Moment hierarchy for the mixed-field Ising antiferromagnet on the frustrated bilayer square lattice, J = (1, 0.5, 1), g = 8, h = 4

Spins 1/2 with Pauli matrices X, Y, Z sit on the infinite frustrated bilayer square lattice. Its 2D cell has two sites (A1, A2), and A1(1,0) is A1 shifted by (1,0) cells. Each cell's nine bonds form three symmetry classes:
class 1, J₁ = 1: A1–A1(1,0), A1–A1(0,1), A2–A2(1,0), A2–A2(0,1) (in a layer, making separate nets)
class 2, J₂ = 0.5: A1–A2 (rungs, making dimers)
class 3, J₃ = 1: A1–A2(1,0), A1–A2(−1,0), A1–A2(0,1), A1–A2(0,−1) (diagonals between the layers, making separate nets)
H = Σ J ZᵢZⱼ − h Σ Xᵢ − g Σ Zᵢ counts each bond once, with g = 8 and h = 4. Bound the ground-state energy per site, e.

Bounds and proved ranges are rounded outwards (lower ends down, upper ends up). Gaps and percentages come from the printed numbers.

Let z₁, z₂, z₃ be the means of ⟨ZZ⟩ over each class, x that of ⟨X⟩ over the sites and m that of ⟨Z⟩ over the sites. Then e = 2z₁ + 0.25 z₂ + 2z₃ − 4x − 8m. Squares give a first bound. Products are symmetrized, so that anticommuting strings cancel, and a string outside H is bounded by ±1.
Call A1 site 0 and A1(1,0), A1(−1,0), A1(0,1), A1(0,−1), A2, A2(1,0), A2(−1,0), A2(0,1), A2(0,−1) sites 1 to 9, with T₁ = Z₀Z₁+Z₀Z₂+Z₀Z₃+Z₀Z₄, T₂ = Z₀Z₅, T₃ = Z₀Z₆+Z₀Z₇+Z₀Z₈+Z₀Z₉, T₄ = X₀ and T₅ = Z₀. For V = −1.24 − 0.1 T₁ − 0.02 T₂ − 0.1 T₃ + 0.84 T₄ + T₅,
  0 ≤ V² = 1.5376 + 0.248 T₁ + 0.0496 T₂ + 0.248 T₃ − 2.0832 T₄ − 2.48 T₅ + 0.01 T₁² + 0.004 T₁T₂ + 0.02 T₁T₃ − 0.168 T₁T₄ − 0.2 T₁T₅ + 0.0004 T₂² + 0.004 T₂T₃ − 0.0336 T₂T₄ − 0.04 T₂T₅ + 0.01 T₃² − 0.168 T₃T₄ − 0.2 T₃T₅ + 0.7056 T₄² + 1.68 T₄T₅ + T₅².
On average T₁ = 4z₁, T₂ = z₂, T₃ = 4z₃, T₄ = x, T₅ = m, T₁² ≤ 16, T₁T₂ = 4z₃, T₁T₃ ≤ 12 + 4z₂, T₁T₄ = 0, T₁T₅ = 4m, T₂² = 1, T₂T₃ = 4z₁, T₂T₄ = 0, T₂T₅ = m, T₃² ≤ 16, T₃T₄ = 0, T₃T₅ = 4m, T₄² = 1, T₄T₅ = 0 and T₅² = 1, so 1.008 z₁ + 0.1296 z₂ + 1.008 z₃ − 2.0832 x − 4.12 m ≥ −3.8036.
Multiplying by 1.942 gives e ≥ −7.3866 + R, with the remainder R = 0.04247 z₁ − 0.00169 z₂ + 0.04247 z₃ + 0.04558 x + 0.00104 m (rounded away from zero). Since z₁ ≥ −1, z₂ ≤ 1, z₃ ≥ −1, x ≥ −1 and m ≥ −1, R ≥ −0.13325. So e ≥ −7.5199.

Any state bounds e from above. These repeat a unit along the given cell vectors, perhaps with commuting or disjoint gates on top, so that interval arithmetic can evaluate them on the infinite lattice.
optimized unit | repeated by | e ≤
two unentangled spins | (1,0) (0,1) | −6.4703
two spins with 9 commuting gates exp(−iθSᶻSᶻ), one a bond, in local axes | (1,0) (0,1) | −6.5466
one 16-site cluster | (2,−2) (1,3) | −6.5227
one 16-site cluster joined by four 4-site gates | (2,2) (2,−2) | −6.5431

The matrix ⟨P†Q⟩ over any list of operators is positive semidefinite in every state. A ground state averaged over symmetries keeps its energy, so entries can be equated under translations and 16 point operations, and many vanish or coincide by spin symmetries and time reversal. Optimizing over the remaining entries, or moments, is a semidefinite program, whose dual certificate is verified in interval arithmetic. The list is centred on A1, with 1 included, and reach is the sum of an operator's sites' distances from the centre, in bonds. For example, with A1, A1(1,0), A2, A2(1,0) as sites 0 to 3, the matrix's real part includes
P \ Q | Z₀ | Z₁ | Z₂ | Z₃ | iY₀
Z₀ | 1 | z₁ | z₂ | z₃ | x
Z₁ | z₁ | 1 | z₃ | z₂ | 0
Z₂ | z₂ | z₃ | 1 | z₁ | 0
Z₃ | z₃ | z₂ | z₁ | 1 | 0
iY₀ | x | 0 | 0 | 0 | 1

rung | operators added (how many) | moments | e ≥ | relative gap to −6.5466 | uncertified z₁, z₂, z₃, x, m | seconds
1 | X, Y, Z to reach 1 (30); H's own bond strings to reach 1 (9) | 48 | −6.6204 | 1.1% | 0.16, 0.34, 0.16, 0.78, 0.53 | <0.1
2 | X, Y, Z to reach 2 (78); H's own bond strings to reach 2 (21) | 131 | −6.5841 | 0.57% | 0.21, 0.33, 0.21, 0.78, 0.55 | 0.1
3 | other Pauli strings on bonds to reach 2 (168) | 697 | −6.5652 | 0.28% | 0.25, 0.33, 0.25, 0.80, 0.56 | 2
4 | X, Y, Z to reach 4 (246); H's own bond strings to reach 4 (77) | 1749 | −6.5605 | 0.21% | 0.26, 0.33, 0.26, 0.80, 0.56 | 10

Starting from rung 3's −6.5652, each group of operators is either dropped or extended by one shell, and the extensions' gains were used to choose rung 4:
operators | e ≥ if dropped | next reach (how many) | moments | e ≥ if extended
X, Y, Z | −6.5990 | 3 (150) | 1019 | −6.5613
H's own bond strings | −6.5655 | 3 (69) | 966 | −6.5650
other Pauli strings on bonds | −6.5841 | not run | – | –
Dropping X, Y, Z costs most, 0.0338 or 182% of that rung's gap. Of the extensions that were run, that of X, Y, Z gains most, 0.0039 or 21% of that rung's gap.

Rung 4 raises the −7.5199 worked out above to −6.5605, with a separate certificate that isn't printed. So −6.5605 ≤ e ≤ −6.5466, which is 0.0763 to 0.0902 below the unentangled state's −6.4703. Diagonalizing 16 sites with periods (2,2) (2,−2) gives an uncertified −6.5723, which the lower bound rules out for the infinite lattice. Minimizing and maximizing a mean under rung 3 and e ≤ −6.5466 bounds it too.
symmetry-averaged mean | rung 4, uncertified | best trial state | proved range
z₁ | 0.263 | 0.291 | 0.148 to 0.336
z₂ | 0.334 | 0.335 | 0.253 to 0.413
z₃ | 0.263 | 0.291 | not run
x | 0.798 | 0.803 | not run
m | 0.563 | 0.573 | 0.502 to 0.611
ZZ on A1–A1(1,1) (2 steps) | 0.342 | not run | 0.285 to 0.412
ZZ on A1–A2(1,1) (2 steps) | 0.342 | not run | 0.285 to 0.412
ZZ on A1–A1(2,1) (3 steps) | 0.307 | not run | 0.167 to 0.379
ZZ on A1–A2(2,1) (3 steps) | 0.307 | not run | not run
ZZ on A1–A1(2,2) (4 steps) | 0.324 | not run | not run

At other values of h, rung 3 and a state with commuting gates, its repeating unit and angles chosen afresh for each row, give these bounds, beside some of the rung's uncertified means:
h | e ≥ | e ≤ | relative gap | x | ZZ on A1–A1(1,1)
1 | −4.4436 | −4.4282 | 0.35% | 0.58 | 0.49
2 | −5.0756 | −5.0432 | 0.64% | 0.68 | 0.46
3 | −5.7911 | −5.7610 | 0.52% | 0.75 | 0.40
5 | −7.3774 | −7.3648 | 0.17% | 0.83 | 0.30
6 | −8.2172 | −8.2080 | 0.11% | 0.85 | 0.27
8 | −9.9559 | −9.9506 | 0.053% | 0.89 | 0.21